A ladder of bounds on the lowest ¹Σg⁺, ³Σu⁺ and ¹Σu⁺ levels of He₄⁶⁺ (line with spacings R, 3R/2 and R, R = 1.25 bohr)

Two electrons move in the continuum around fixed nuclei: He(1), He(2), He(3) and He(4) lie on a line in that order, with spacings R, 3R/2 and R, where R = 1.25. In atomic units Ĥ = h₁ + h₂ + 1/r₁₂, with h = −∇²/2 − 2/r_He(1) − 2/r_He(2) − 2/r_He(3) − 2/r_He(4). Energies omit the nuclear repulsion, 2·4/1.25 + 4/1.875 + 2·4/3.125 + 4/4.375 ≈ 12.008. The point group is D∞h, of whose rotations about the z axis only multiples of 45° are used to sort the states. In each of the sectors ¹Σg⁺ (totally symmetric), ³Σu⁺ (transforming like z) and ¹Σu⁺, the levels are E₀ ≤ E₁ ≤ …, with each multiplet counted once. Enclose E₀.

Bounds are rounded outwards (lower ones and ρ down, upper ones up). Percentage gaps come from the printed numbers.

The simplest bound unites the centres. With the hydrogen-like g_A = −∇²/2 − 8/r_A, h = (1/4)g_He(1) + (1/4)g_He(2) + (1/4)g_He(3) + (1/4)g_He(4), so dropping the repulsion and filling each g's shells gives at least −64 for singlets (1s²) and −40 for triplets (1s 2s). The states of h below −2.04 are counted by the eigenvalues above 1 of its Birman–Schwinger kernel. Expanding that in 1540 Sturmians, with a bound on the rest, shows that eigenvalue number 16 is at most 0.985, so there are only 15: 4×σg + 3×σu + 2×πu + πg + δg. Gaussian orbitals |i⟩ approximate those, and 2×σg + 2×πu + 2×σu + πg more allow for correlation. Bounds on their residuals prove h ≥ Σ eᵢ|i⟩⟨i| − 2.04(1 − P), where P projects on all 25. These are the main ones used below, with their radius about the centre of charge, their mean inverse distance from each kind of centre (which shows where they sit) and their e:

orbital | √⟨r²⟩ | ⟨1/r_He(1)⟩ | ⟨1/r_He(2)⟩ | e
1σg | 1.41 | 0.68 | 1.19 | −5.531
1σu | 1.62 | 0.80 | 1.12 | −5.324
2σg | 2.00 | 1.02 | 0.73 | −4.308
2σu | 2.03 | 1.00 | 0.90 | −3.970

¹Σg⁺ has 6·7/2 (σg⊗σg) + 5·6/2 (σu⊗σu) + 4·5/2 (πu⊗πu) + 2·3/2 (πg⊗πg) + 1·2/2 (δg⊗δg) = 50 configurations. ³Σu⁺ has 6·5 (σg⊗σu) + 4·2 (πu⊗πg) = 38 configurations. ¹Σu⁺ has 6·5 (σg⊗σu) + 4·2 (πu⊗πg) = 38 configurations. Without repulsion a configuration has its bare energy, the sum of its e. A state with an electron outside P is only known to lie above −5.531 − 2.04 = −7.571, a ceiling on every bound from these orbitals. Bazley's projection restores part of the repulsion: by Cauchy–Schwarz, 1/r₁₂ is at least the operator that is (Q r₁₂ Q)⁻¹ on a set Q of configurations and 0 elsewhere, so that replacement lowers every level.

Alone in Q, a configuration is lifted by 1/⟨r₁₂⟩, which is less than its true ⟨1/r₁₂⟩, while the others stay at their bare energies. The lowest few are:

sector | configuration | bare | ⟨r₁₂⟩ | bare + 1/⟨r₁₂⟩ | ⟨1/r₁₂⟩
¹Σg⁺ | (1σg)² | −5.531 − 5.531 = −11.062 | 1.758 | −10.49 | 0.843
¹Σg⁺ | (1σu)² | −5.324 − 5.324 = −10.648 | 1.989 | −10.15 | 0.810
¹Σg⁺ | 1σg 2σg | −5.531 − 4.308 = −9.839 | 2.051 | −9.35 | 0.816
¹Σg⁺ | 1σu 2σu | −5.324 − 3.970 = −9.294 | 2.129 | −8.82 | 0.890
³Σu⁺ | 1σg 1σu | −5.531 − 5.324 = −10.855 | 2.646 | −10.48 | 0.422
³Σu⁺ | 1σu 2σg | −5.324 − 4.308 = −9.632 | 2.527 | −9.24 | 0.538
³Σu⁺ | 1σg 2σu | −5.531 − 3.970 = −9.501 | 2.244 | −9.06 | 0.565
³Σu⁺ | 2σg 2σu | −4.308 − 3.970 = −8.278 | 3.479 | −7.99 | 0.354
¹Σu⁺ | 1σg 1σu | −5.531 − 5.324 = −10.855 | 1.126 | −9.97 | 1.20
¹Σu⁺ | 1σu 2σg | −5.324 − 4.308 = −9.632 | 1.966 | −9.12 | 0.832
¹Σu⁺ | 1σg 2σu | −5.531 − 3.970 = −9.501 | 2.111 | −9.03 | 0.837
¹Σu⁺ | 2σg 2σu | −4.308 − 3.970 = −8.278 | 1.418 | −7.57 | 1.05

With Q made of all configurations of the lowest orbitals (22 s in all), each sector's first two levels are bounded as follows:

orbitals | size of Q in ¹Σg⁺ | E₀ ≥ | E₁ ≥ | size of Q in ³Σu⁺ | E₀ ≥ | E₁ ≥ | size of Q in ¹Σu⁺ | E₀ ≥ | E₁ ≥
1 | 1 | −10.648 | −10.494 | 0 | −10.855 | −9.632 | 0 | −10.855 | −9.632
2 | 2 | −10.523 | −9.904 | 1 | −10.478 | −9.632 | 1 | −9.967 | −9.632
3 | 4 | −10.505 | −9.884 | 2 | −10.460 | −9.501 | 2 | −9.964 | −9.501
4 | 6 | −10.504 | −9.858 | 4 | −10.455 | −9.216 | 4 | −9.929 | −9.210
8 | 8 | −10.503 | −9.851 | 5 | −10.454 | −9.215 | 5 | −9.922 | −9.210
15 | 21 | −10.499 | −9.825 | 14 | −10.452 | −9.201 | 14 | −9.897 | −9.191
19 | 33 | −10.498 | −9.814 | 23 | −10.451 | −9.197 | 23 | −9.887 | −9.188
25 | 50 | −10.495 | −9.788 | 38 | −10.450 | −9.195 | 38 | −9.860 | −9.185

For a normalized ψ of K symmetrized correlated Gaussians, λ = ⟨Ĥ⟩ is an upper bound and r = (Ĥ − λ)ψ is the residual. If λ < ρ ≤ E₁, then (Ĥ − E₀)(Ĥ − ρ) ≥ 0, which gives Temple's E₀ ≥ λ − ‖r‖²/(ρ − λ). Even with half its kinetic energy, h is certified to stay above −8.9. So with T the electrons' kinetic energy and any s > 0, Ĥ + c ≥ (T + s)/2 for c = 17.8 + s/2. Dividing the product by Ĥ + c discounts the residual's short wavelengths, and gives the weighted bound E₀ ≥ λ − μ(ρ + c)/(ρ − λ) for a certified μ ≥ 2⟨r|(T + s)⁻¹|r⟩. Both norms are rounded up far enough to cover the rounding of λ.

¹Σg⁺ has ρ = −9.788, s = 5 and c = 20.3:

K | λ | ‖r‖² | μ | Temple's bound | weighted bound | seconds
4 | −10.339 | 7.80 | 0.183 | −24.5 | −13.831 | 0.3
8 | −10.433 | 6.86 | 0.0915 | −21.1 | −11.925 | 0.6
16 | −10.471 | 4.07 | 0.0235 | −16.44 | −10.833 | 1.4
32 | −10.4807 | 2.10 | 0.00478 | −13.52 | −10.5533 | 3.0
64 | −10.4827 | 0.979 | 0.000713 | −11.90 | −10.4935 | 7.4
128 | −10.482965 | 0.346 | 5.26×10⁻⁵ | −10.981 | −10.483761 | 24
256 | −10.4829832 | 0.118 | 4.75×10⁻⁶ | −10.653 | −10.4830551 | 95

In the last row ρ − λ = 0.6949832, so the weighted bound subtracts 4.75×10⁻⁶·10.512/0.6949832 ≤ 0.0000719.

³Σu⁺ has ρ = −9.195, s = 5 and c = 20.3:

K | λ | ‖r‖² | μ | Temple's bound | weighted bound | seconds
4 | −10.318 | 8.65 | 0.183 | −18.03 | −12.128 | 0.2
8 | −10.407 | 6.23 | 0.0608 | −15.55 | −10.965 | 0.6
16 | −10.434 | 3.22 | 0.0158 | −13.04 | −10.576 | 1.2
32 | −10.4410 | 1.84 | 0.00254 | −11.92 | −10.4637 | 2.6
64 | −10.44207 | 0.774 | 0.000287 | −11.063 | −10.44463 | 7.3
128 | −10.442179 | 0.274 | 2.24×10⁻⁵ | −10.662 | −10.442379 | 24
256 | −10.4421877 | 0.0986 | 2.09×10⁻⁶ | −10.5213 | −10.4422064 | 95

In the last row ρ − λ = 1.2471877, so the weighted bound subtracts 2.09×10⁻⁶·11.105/1.2471877 ≤ 0.0000187.

¹Σu⁺ has ρ = −9.185, s = 5 and c = 20.3:

K | λ | ‖r‖² | μ | Temple's bound | weighted bound | seconds
4 | −9.635 | 8.28 | 0.196 | −28.1 | −14.477 | 0.3
8 | −9.733 | 6.52 | 0.0992 | −21.7 | −11.746 | 0.6
16 | −9.776 | 4.68 | 0.0350 | −17.70 | −10.435 | 1.3
32 | −9.790 | 2.53 | 0.00695 | −13.98 | −9.918 | 2.9
64 | −9.7936 | 1.07 | 0.000943 | −11.56 | −9.8109 | 6.7
128 | −9.79401 | 0.471 | 8.99×10⁻⁵ | −10.568 | −9.79566 | 24
256 | −9.794045 | 0.161 | 7.84×10⁻⁶ | −10.059 | −9.794189 | 90

In the last row ρ − λ = 0.609045, so the weighted bound subtracts 7.84×10⁻⁶·11.115/0.609045 ≤ 0.000144.

Here are the lower bounds together. In brackets is each one's gap to the best upper bound, relative to the ionization energy (the ion's ground energy, from a separate trial function, less this level's upper bound: −5.528 + 10.482 = 4.954 for ¹Σg⁺, −5.528 + 10.442 = 4.914 for ³Σu⁺, −5.528 + 9.794 = 4.266 for ¹Σu⁺).

method | ¹Σg⁺ | ³Σu⁺ | ¹Σu⁺
united centres | −64 (1080%) | −40 (602%) | −64 (1271%)
bare | −11.062 (12%) | −10.855 (8.4%) | −10.855 (25%)
Bazley, one configuration | −10.648 (3.3%) | −10.478 (0.73%) | −9.967 (4.1%)
Bazley, 25 orbitals | −10.495 (0.24%) | −10.450 (0.16%) | −9.860 (1.5%)
Temple | −10.653 (3.4%) | −10.5213 (1.6%) | −10.059 (6.2%)
weighted | −10.4830551 (0.0015%) | −10.4422064 (0.00038%) | −9.794189 (0.0034%)
E₀ ∈ | [−10.4830551, −10.4829832] | [−10.4422064, −10.4421877] | [−9.794189, −9.794045]

³Σu⁺ − ¹Σg⁺ is in [0.0407768, 0.0408674], and the first row whose bound on ³Σu⁺ proves that order is "Bazley, one configuration". ¹Σu⁺ − ¹Σg⁺ is in [0.6887942, 0.6890101], and the first row whose bound on ¹Σu⁺ proves that order is "Bazley, one configuration". Adding at least 12.007 for the centres puts ¹Σg⁺ above 1.523, at least 5.523 above separated ground-state He⁺ + He⁺ + He²⁺ + He²⁺ (−2 − 2 = −4). Adding at least 12.007 for the centres puts ³Σu⁺ above 1.564, at least 5.564 above separated ground-state He⁺ + He⁺ + He²⁺ + He²⁺. The lowest triplet is ³Σu⁺, as the same methods give ³Σg⁺ ≥ −9.379, ³Πu ≥ −8.180, ³Πg ≥ −8.018 and at least −7.571 in every other sector. The last trial functions have these means, which are not bounds (Σ runs over the electrons, and equivalent centres are averaged):

state | kinetic energy | r₁₂ | 1/r₁₂ | Σ1/r_He(1) | Σ1/r_He(2)
¹Σg⁺ | 4.062 | 2.66 | 0.443 | 1.506 | 2.241
³Σu⁺ | 4.246 | 2.81 | 0.393 | 1.556 | 2.214
¹Σu⁺ | 3.800 | 1.49 | 0.907 | 1.538 | 2.087